Is there a gap in a qutrit chain with the moves 01 ↔ 10, 02 ↔ 20 and 12 ↔ 21?

Each site of an infinite chain has the states |0⟩, |1⟩, |2⟩, and H = Σhᵢ, where hᵢ acts on 2 consecutive sites as 3P₁ + 2P₂ + P₃, with orthogonal projectors on
P₁: |01⟩ − 2|10⟩
P₂: 3|02⟩ − |20⟩
P₃: 3|12⟩ + 2|21⟩
Bound Δ, the infimum of the positive spectrum over all finite defects and domain walls between zero-energy states.

All bounds are rounded outwards (lower ones down, upper ones up). The percentage width comes from the printed bounds, as does the factor after “at least”, which is rounded down.

The moves conserve the counts N(1) and N(2). Up to period 3, the repeating patterns on which no term acts are 0, 1 and 2.

Upper bounds. H maps a finite defect in such patterns only to other shapes and positions of it, and any positive level among these is at least Δ (z is the Bloch phase per step, tried at ±1). A search of hundreds of defects for low levels gave these examples:
- …000 2 000… only hops, in steps of 1. On it 5H = 10 − 3z − 3z⁻¹. At z = 1 this is 4/5.
- …000 1 000… only hops, in steps of 1. On it 5H = 15 − 6z − 6z⁻¹. At z = 1 this is 3/5.
- …111 2 111… only hops, in steps of 1. On it 13H = 13 + 6z + 6z⁻¹. At z = −1 this is 1/13.

On 3 sites, h₁+h₂ splits the strings on which it acts into connected classes:
001 010 100 (and 1 more with this spectrum): [[3,−6,0], [−6,15,−6], [0,−6,12]]/5, eigenvalues 0, 9/5, 21/5
002 020 200 (and 1 more with this spectrum): [[9,−3,0], [−3,10,−3], [0,−3,1]]/5, eigenvalues 0, 7/5, 13/5
012 021 102 120 201 210: [[84,30,−78,0,0,0], [30,137,0,0,−39,0], [−78,0,273,−39,0,0], [0,0,−39,58,0,30], [0,−39,0,0,52,−78], [0,0,0,30,−78,176]]/65, eigenvalues 0, 0.645, 0.894, 2.33, 3.40, …
112 121 211 (and 1 more with this spectrum): [[9,6,0], [6,13,6], [0,6,4]]/13, eigenvalues 0, 7/13, 19/13

A short certificate, checked exactly, is M = 0.52{h₁,h₂} + 0.48{h₂,h₃} + {h₁,h₃} + ΣᵢΣ_P aᵢ(P) g(P) Pᵢ ≥ 0, where h = Σg(P) P:
projector | g | a₁, a₂, a₃ | g − Σa
P₁ | 3 | 0.8, 1.2, 0.93 | 0.07
P₂ | 2 | 0.65, 1.05, 0.23 | 0.07
P₃ | 1 | 0.24, 0.47, 0.22 | 0.07
The anticommutators have total weight 1 at each distance up to 2, as in H², and farther terms commute and have products ≥ 0. So the translates of M add up to at most H² − 0.07H, and Δ ≥ 0.07.

Lower bounds. Let εₘ be the least nonzero level of m consecutive terms with open ends. Terms more than 1 apart commute, so their products are ≥ 0, and ‖h‖ ≤ 3. Squaring the block and adding its translates, as Knabe did, then gives Δ ≥ (mεₘ − 3)/(m − 1), which no length below makes positive. More flexibly, a semidefinite program makes Σᵢⱼhᵢhⱼ/(m − |i − j|) − γΣhᵢ/m + Y⊗1 − 1⊗Y ≥ 0 on the block, where Y acts on the excited states of m − 1 terms, within each class of strings that they connect. Over all translates Y cancels and only distant products are missing, so H² ≥ γH and Δ ≥ γ.
m | largest matrix | εₘ ≥ | in the class of | unknowns in Y | γ | seconds
2 | 6 | 7/13 | 112 | 3 | fails (≈ −0.054) | 0.02
3 | 12 | 0.3472 | 1112 | 33 | 0.0769230 | 0.08
4 | 30 | 0.2532 | 11112 | – | not run | 0.03
5 | 90 | 0.2005 | 111112 | – | not run | 0.06
6 | 210 | 0.1683 | 1111112 | – | not run | 0.4

What mattered at m = 3. Each version of that inequality is limited by a worst block state (uncertified), whose products at distance 0, 1, … add up to about the best γ, in units of its energy. With Y = 0 it has 18, 53, 29% of its energy on successive terms, whereas Y forces equal shares.
version | % of its energy in the leading parts of h | products by distance | γ
Y = 0 | P₃: 57, P₂: 33, P₁: 10 | 1.524, −1.581, 0.004 | none
no products beyond distance 1 | P₃: 100 | 1.0000, −0.9231 | 0.0769230
full | P₃: 100 | 1.0000, −0.9231, ≈0 | 0.0769230

So 0.0769230 ≤ Δ ≤ 1/13, a width of under 0.001% of the upper bound. The level ε₆ exceeds Δ by a factor of at least 2.1.